Stability against breakup of charges (−2, +3, −1, −1) of masses (3, 1, 1, 1)

Four point charges move in continuous three-dimensional space, with H = Σ pᵢ²/2mᵢ + Σᵢ<ⱼ qᵢqⱼ/rᵢⱼ and ħ = 1. Particles 1 to 4 have charges −2, +3, −1, −1 and masses 3, 1, 1, 1. E is the bottom of the spectrum, at zero total momentum, with identical particles symmetric in space. Labels such as 12 name groups of particles. Is there a bound state, and by how much?

All bounds are rounded outwards (lower ones down, upper ones up). Percentages come from the printed numbers and, except the first trial function's, are rounded down.

By the HVZ theorem the continuum starts at the lowest breakup into two fragments. A trial energy proves binding only against lower bounds on those. A fragment with no attraction counts as 0, and a pair with attraction −g/r and ν = 1/mᵢ + 1/mⱼ has −g²/(2ν). Triples are bounded below by a verified local energy (Barta) or by their pairs. Upper bounds come from Gaussians or from their own breakups. Rounded outwards:
12: g = 6, ν = 4/3, energy −13.5
23, 24: g = 3, ν = 2, energy −2.25
123, 124: [−13.9269, −13.9009], at least 2.9% below its pair 12
234: [−3.7408, −3.7350], at least 66% below its pair 23

The breakups, up to symmetry, are:
fragments | their charges | energy
123 + 4 | 0, −1 | [−13.9269, −13.9009]
12 + 34 | +1, −2 | −13.5
234 + 1 | +1, −2 | [−3.7408, −3.7350]
13 + 24 | −3, +2 | −2.25
134 + 2 | −4, +3 | 0
The lowest is 123 + 4.

A first trial function is exp(−Σ aᵢⱼrᵢⱼ²), with a₁₂ = 5.7, a₂₃ = a₂₄ = 0.031 and the rest zero. Its kinetic energy is (3/2)Σaν ≈ (3/2)(5.7 × 4/3 + 2 × 0.031 × 2) ≈ 11.59. Each ⟨1/r⟩ is √(8/(πΩ)), where Ω is the pair's resistance in a network of conductances aᵢⱼ: Ω₁₂ = 0.1754, Ω₁₃ = Ω₁₄ = 32.43, Ω₂₃ = Ω₂₄ = 32.26, Ω₃₄ = 64.52. The potential energy is −6 × 3.810 + 4 × 0.2802 − 6 × 0.2810 + 0.1987 ≈ −23.23. The total, about −11.64, is 16% short of −13.9269.

Sums of such Gaussians, symmetrized and with every aᵢⱼ locally optimized as a random search adds terms, under a growing cap on their widths, give in ball arithmetic the upper bounds U. Margins are relative, and rounded down.
Gaussians | U | margin below −13.9269 | below −13.9009 (no proof) | seconds
1 | −11.79 | −15.4% | −15.2% | 0.03
3 | −13.75 | −1.28% | −1.09% | 0.08
8 | −13.88 | −0.337% | −0.151% | 0.2
20 | −13.9110 | −0.115% | 0.0726% | 0.9
60 | −13.9196 | −0.0525% | 0.134% | 2.1
200 | −13.9203 | −0.0474% | 0.139% | 12

The best U is 0.019 below the fragments' own upper bound, but two upper bounds prove nothing. Binding stays unproved until 123 + 4 can be shown to lie above −13.9203. A separate splitting of H into triples gives E ≥ −14.012, so the binding energy is at most 0.112.

In the last trial state (⟨1/r⟩ is rounded so as to raise the energy, and ⟨r⟩ is uncertified):
pairs | qᵢqⱼ | ⟨1/r⟩ | ⟨r⟩ | ⟨r⟩ of the pair alone
12 | −6 | 4.4935 | 0.334 | 0.333
13, 14 | +2 | 0.52525 | 3.50 | –
23, 24 | −3 | 0.53742 | 3.51 | 1.00
34 | +1 | 0.24395 | 5.61 | –